Temple's bound by hand for the lowest S level of charges −2, −1, +7 with masses 2, 3, ∞

Particles 1, 2 and 3 have charges −2, −1, +7 and masses 2, 3, ∞, and move in continuous space. With ħ = 1,
H = p₁²/4 + p₂²/6 − 14/r₁ − 7/r₂ + 2/r₁₂,
where r₁ and r₂ are measured from particle 3.
The S sector has L = 0 and even parity. Its continuum starts at E∞ = −196, the 1s energy of the pair (1, 3). Enclose its lowest level E₁ with a single exponential, relative to the binding energy B = E∞ − E₁.

Bounds are rounded outwards (lower ones down, upper ones up). Gaps and the final percentages come from the printed numbers.

The next level. Removing the positive term 2/r₁₂ lowers the first levels to −269.5 (1s1s), −214.375 (1s2s) and −204.166… (1s3s). On 1s1s and 1s2s, r₁₂ has the matrix D ≈ [0.09189, −0.02310; −0.02310, 0.2917], and by Cauchy–Schwarz 1/r₁₂ is at least the operator that is D⁻¹ on them and 0 elsewhere (Bazley's projection). Adding 2D⁻¹ to their energies gives [−247.293, 1.759; 1.759, −207.379], with eigenvalues −247.37 and −207.30. 1s3s and the higher states stay put, so, rounding down, E₂ ≥ −207.4. With no level in between, (H − E₁)(H + 207.4) ≥ 0, which is Temple's E₁ ≥ ⟨H⟩ − σ²/(−207.4 − ⟨H⟩) for a state with ⟨H⟩ < −207.4 and variance σ².

An uncorrelated function. Take φ = exp(−27.5r₁ − 19.5r₂), with θᵢ the angle at particle i:
Hφ/φ = −252.4375 − 0.25/r₁ − 0.5/r₂ + 2/r₁₂.
Here ⟨1/r₁⟩ = 27.5, ⟨1/r₂⟩ = 19.5 and ⟨1/r₁₂⟩ ≈ 14.18, so ⟨H⟩ ≈ −252.438 − 6.875 − 9.750 + 28.360 = −240.703, which rounds up to −240.70. Also ⟨1/r₁₂²⟩ ≈ 345.1, ⟨1/r₁²⟩ = 1512.5, ⟨1/(r₁r₁₂)⟩ ≈ 443.9, ⟨1/r₂²⟩ = 760.5 and ⟨1/(r₂r₁₂)⟩ ≈ 352.7. The covariances of 1/r₁, 1/r₂ and 1/r₁₂ are
[756, 0, 54.0; 0, 380, 76.2; 54.0, 76.2, 144].
Weighted by the coefficients in Hφ/φ, the diagonal gives 47 + 95 + 576 and the cross terms −206, so σ² ≈ 512. Subtracting 512/33.3 gives −256.1 ≤ E₁ ≤ −240.70.

A correlated function. Take φ = exp(−28r₁ − 20.5r₂ + 1.5r₁₂):
Hφ/φ = −12815/48 − 1/(6r₂) + 0.75/r₁₂ + 21 cos θ₁ + 10.25 cos θ₂.
Here ⟨1/r₂⟩ ≈ 19.3944, ⟨1/r₁₂⟩ ≈ 13.6093, ⟨cos θ₁⟩ ≈ 0.539618 and ⟨cos θ₂⟩ ≈ 0.737039, so ⟨H⟩ ≈ −266.97917 − 3.23240 + 10.20698 + 11.33198 + 7.55465 = −241.11796, which rounds up to −241.117. The covariances of 1/r₂, 1/r₁₂, cos θ₁ and cos θ₂ are
[384.9, 74.03, 2.644, −2.902; 74.03, 129.5, −0.9945, −1.358; 2.644, −0.9945, 0.2325, −0.04851; −2.902, −1.358, −0.04851, 0.1375].
Weighted by the coefficients in Hφ/φ, the diagonal gives 10.69 + 72.84 + 102.53 + 14.45 and the cross terms −100.19, so σ² ≈ 100.3. Subtracting 100.3/33.717 gives −244.10 ≤ E₁ ≤ −241.117.

For scale, a separate calculation with 91 Hylleraas terms gives −241.50063 ≤ E₁ ≤ −241.50022, whose upper end gives B ≈ 45.5. These are several choices of exp(−αr₁ − βr₂ + γr₁₂), some tuned on a coarse grid:
choice | α, β, γ | E₁ ≤ | σ² | E₁ ≥ | gap/B
hydrogenic | 28, 21, 0 | −239.62 | 637 | −259.4 | 0.43
tuned for ⟨H⟩ at γ = 0 | 27.5, 18, 0 | −240.97 | 563 | −257.8 | 0.37
tuned for Temple at γ = 0 | 27.5, 19.5, 0 | −240.70 | 512 | −256.1 | 0.34
tuned for ⟨H⟩ | 28, 19, 1.2 | −241.33 | 160 | −246.05 | 0.10
tuned for Temple | 28, 20.5, 1.5 | −241.117 | 100.3 | −244.10 | 0.066
exact cusps | 28, 21, 2.4 | −240.763 | 240.5 | −247.98 | 0.16

One more term, ψ = (1 + t f) exp(−28r₁ − 20.5r₂ + 1.5r₁₂), with t chosen for the lower bound:
f | t | E₁ ≤ | σ² | E₁ ≥ | gap/B
r₁₂² | −2.1 | −240.99 | 86.7 | −243.58 | 0.057
r₁r₂ cos θ₃ | 6.5 | −241.195 | 66.8 | −243.18 | 0.044
(r₁ − r₂)² | 0.78 | −241.149 | 96.1 | −244.00 | 0.063
r₂² | 7.4 | −241.357 | 86.2 | −243.90 | 0.056
The table leaves out f = r₁₂, r₁r₂, r₁, r₂ and (r₁₂ − r₂), each of which removes under 3% of the lower bound's error. For f = r₁r₂ cos θ₃, in Lehmann's form, E₁ ≥ −207.4 + ‖(H + 207.4)ψ‖²/⟨ψ|H + 207.4|ψ⟩ ≈ −207.4 − (1237.2 − 9.0581t + 0.64892t²)/(33.718 + 0.013499t − 0.0023319t²), which at t = 6.5 is at least −243.18.

Measured from −241.50022, that function's upper bound is 0.67% of B higher and its lower bound 3.7% lower, against 62% without repulsion. Bazley's small matrix itself gives E₁ ≥ −247.4, which is 13% lower.